A ground-state bootstrap for a spin-½ chain with YXY and Z terms

Each site n ∈ ℤ has a spin ½, with Pauli matrices Xₙ, Yₙ, Zₙ, and

H = Σₙ [−YₙXₙ₊₁Yₙ₊₂ − 0.5 Zₙ].

Without a trial state, bound ⟨Zₙ⟩ and the energy per site, e, in every translation-invariant ground state.

Bounds are rounded outwards (lower ones down, upper ones up). Widths and percentages come from the printed bounds.

A ground state is stationary and no local operator A can lower its energy, so ⟨[H, A]⟩ = 0 and ⟨A†[H, A]⟩ ≥ 0. Here

[H, Xₙ] = 2i(−0.5Yₙ + Yₙ₋₂Xₙ₋₁Zₙ + ZₙXₙ₊₁Yₙ₊₂),
[H, Yₙ] = 2i(0.5Xₙ − Yₙ₋₁ZₙYₙ₊₁),
[H, Zₙ] = 2i(−Yₙ₋₂Xₙ₋₁Xₙ + Yₙ₋₁YₙYₙ₊₁ − XₙXₙ₊₁Yₙ₊₂).

A semidefinite program over locally translation-invariant density matrices on four spins gives only ⟨Zₙ⟩ ≥ −1. Each line adds one equation, or the real part of one inequality, rescaled and with its strings translated to the origin. It was picked for its gain and brevity, from up to 12 violated ones tried at that step. Its value at the previous optimum and the program's new bound follow. Any last steps that gained almost nothing are left out.
- A = 2X₁Y₂ + 2Y₁X₂ + iY₁Y₂: ⟨17Z₁ − 4Z₁Z₂ + 10Y₁X₂Y₃⟩ ≥ 4 (was −21.00), and now ⟨Zₙ⟩ ≥ −0.280.
- A = Y₁Y₂Y₃: ⟨2Z₁ − X₁Y₂Y₃ − Y₁X₂Y₃ − Y₁Y₂X₃ + 2Y₁Z₂Y₄ + 2Y₁Z₃Y₄⟩ = 0 (was −2.20), and now ⟨Zₙ⟩ ≥ −0.241.

Starting afresh from ⟨Zₙ⟩ ≤ 1:
- A = Y₁Y₂Y₃: ⟨2Z₁ − X₁Y₂Y₃ − Y₁X₂Y₃ − Y₁Y₂X₃ + 2Y₁Z₂Y₄ + 2Y₁Z₃Y₄⟩ = 0 (was 2.00), and now ⟨Zₙ⟩ ≤ 0.908.

Starting afresh from e ≤ 1.052:
- A = 2X₁X₂ + iX₁Y₂ + iY₁X₂: ⟨4Z₁ − 2Z₁Z₂ + 9Y₁X₂Y₃ − 2Y₁X₂Y₃Z₄ − 2Z₁Y₂X₃Y₄⟩ ≥ 2 (was −10.44), and now e ≤ 0.223.
- A = 2X₂ + 2iY₂ + Z₁X₂: ⟨5Z₁ + 4Z₁Z₂ − 8X₁Y₂Y₃ + 30Y₁X₂Y₃ + 8Z₁Y₂X₃Y₄⟩ ≥ 8 (was −17.41), and now e ≤ −0.044.
- A = X₁X₂ + 2iY₁X₂ − 2Y₁Y₂: ⟨13Z₁ − 6Z₁Z₂ + 4X₁Y₂Y₃ + 16Y₁X₂Y₃ + 4Y₁Y₂X₃ − 4Z₁Y₂X₃Y₄⟩ ≥ 6 (was −1.77), and now e ≤ −0.223.

The state may be averaged over complex conjugation and over the Pauli strings that commute with H, which settles many equations. With the remaining ones that fit the window (for single strings A within it), and the inequalities of all A on k adjacent spins, the bounds are as follows. Widths are those of e, relative to the estimate |e| ≈ 1.04292 from the trial state below.

spins | k | equations | ⟨Zₙ⟩ | e | width / |e| | time
3 | 1 | 0 | −0.760 to 1 | −1.119 to −0.271 | 81% | 0.07 s
4 | 2 | 1 | −0.208 to 0.904 | −1.052 to −0.333 | 69% | 0.1 s
5 | 3 | 5 | 0.157 to 0.256 | −1.0465 to −1.0370 | 0.91% | 0.3 s
6 | 4 | 32 | 0.166 to 0.207 | −1.0465 to −1.0410 | 0.53% | 7 s

A matrix-product state of bond dimension 32 has ⟨Zₙ⟩ = 0.1772 and proves e ≤ −1.04292. On six spins:

conditions | ⟨Zₙ⟩
equations only | −0.640 to 0.640
equations, k = 1 | −0.201 to 0.640
equations, k = 2 | −0.047 to 0.640
equations, k = 3 | 0.165 to 0.212
equations, k = 4 | 0.166 to 0.207
e ≤ −1.04292 only | 0.144 to 0.274
equations, k = 4, e ≤ −1.04292 | 0.175 to 0.207

The interval from commutators, of width 0.041, is 3.2 times narrower than the one from the trial energy, of width 0.130. On six spins positivity alone gives e ≥ −1.0465, and commutators add nothing to these digits. Without a trial state, the best bounds are 0.166 ≤ ⟨Zₙ⟩ ≤ 0.207 and −1.0465 ≤ e ≤ −1.0410. They come from the first table's row for six spins. The programs' certificates are not printed.